An interlayer exciton in a magnetic field

The carriers' planes are d = 5 apart, so v = 1/√(r² + 25). In excitonic units the relative motion in the continuum plane has H = −½∇² + V, with V = −v + 0.0003125r² for equal masses and zero pseudomomentum in a field B = 0.05. Enclose E, the third level with angular momentum m = 0.

Bounds are rounded outwards (lower ones down, upper ones up), and coefficients so as to lower each tangent and raise the parabola. Gaps and percentages come from the printed numbers.

Near 0, v ≈ 0.2 − 0.004r², and far out v ≈ 1/r − 12.5/r³. Since V ≥ −1/r, the Coulomb level with two nodes, n = 5/2, gives E ≥ −1²/(2·2.5²) = −2/25. V is convex in 1/r, so it lies above its tangent at r = 7.4, 0.0162 − 0.8222/r. Hence E ≥ 0.0162 − 0.8222²/(2·2.5²) ≥ −0.0379. V is concave in r², so it lies below the parabola −0.1096 + 0.0005401r² that touches at r = 12. Its frequency is ω = √0.0010802, so E ≤ −0.1096 + 5ω ≤ 0.0548.

Some values, each from the unrounded v:
r | r·v | V | tangent | parabola
0.3 | 0.0599 | −0.200 | −2.72 | −0.110
1 | 0.196 | −0.196 | −0.806 | −0.109
3 | 0.514 | −0.169 | −0.258 | −0.105
6 | 0.768 | −0.117 | −0.121 | −0.0902
9 | 0.874 | −0.0718 | −0.0752 | −0.0659
10 | 0.894 | −0.0582 | −0.0660 | −0.0556
20 | 0.970 | 0.0765 | −0.0249 | 0.106
30 | 0.986 | 0.248 | −0.0112 | 0.376
60 | 0.997 | 1.11 | 0.00250 | 1.83

Temple's E ≥ ⟨H⟩ − variance/(ρ − ⟨H⟩) needs a floor ρ under all but three levels of m = 0. The tangent at r = 9.5, with n = 7/2, gives 0.0644 − 1.229²/(2·3.5²) ≥ 0.0027, which is below E. Counting nodes in a staircase below V gives ρ = 0.0931.

Lehmann's and Ritz's bounds from (1 + αr)exp(−αr), with a geometric sequence of α chosen afresh in each row. The moments (uncertified) are Ritz's, and the variance is that of the mixture with the highest Temple bound. Gaps are relative to the last ⟨v⟩.
functions | first α | ratio | ⟨r⟩ | ⟨v⟩ | variance | lower | upper | gap/⟨v⟩ | seconds, given the α
3 | 0.28 | 1.2 | 13.0 | 0.0904 | 0.0030 | −0.023 | 0.058 | 0.89 | 0.05
4 | 0.3 | 1.3 | 13.1 | 0.0853 | 0.0013 | 0.018 | 0.045 | 0.30 | 0.05
5 | 0.4 | 1.2 | 11.7 | 0.0914 | 4.3e-4 | 0.0307 | 0.0378 | 0.078 | 0.06
7 | 0.3 | 1.2 | 11.6 | 0.0911 | 1.6e-4 | 0.0347 | 0.0365 | 0.020 | 0.08
10 | 0.3 | 1.2 | 11.4 | 0.0916 | 2.2e-5 | 0.03553 | 0.03576 | 0.0025 | 0.1
14 | 0.2 | 1.2 | 11.5 | 0.0915 | 8.6e-7 | 0.035712 | 0.035725 | 1.4e-4 | 0.1
19 | 0.09 | 1.2 | 11.5 | 0.0914 | 1.9e-7 | 0.0357219 | 0.0357242 | 2.5e-5 | 0.2

So 0.0357219 ≤ E ≤ 0.0357242. Half of the variance comes from r < 12 with three functions, and from r < 20 with 19. Relative to ⟨v⟩, the earlier lower bounds fall short of the best upper one by 127% (Coulomb) and 81% (tangent).

Varying d:
d | tangent | parabola | lower | upper
1.75 | −0.0621 | 0.0494 | 0.003777 | 0.003782
3.5 | −0.0489 | 0.0519 | 0.023999 | 0.024006
5 | −0.0379 | 0.0548 | 0.035721 | 0.035725
7 | −0.02532 | 0.0591 | 0.047305 | 0.047340
14 | 0.00347 | 0.07416 | 0.071444 | 0.071542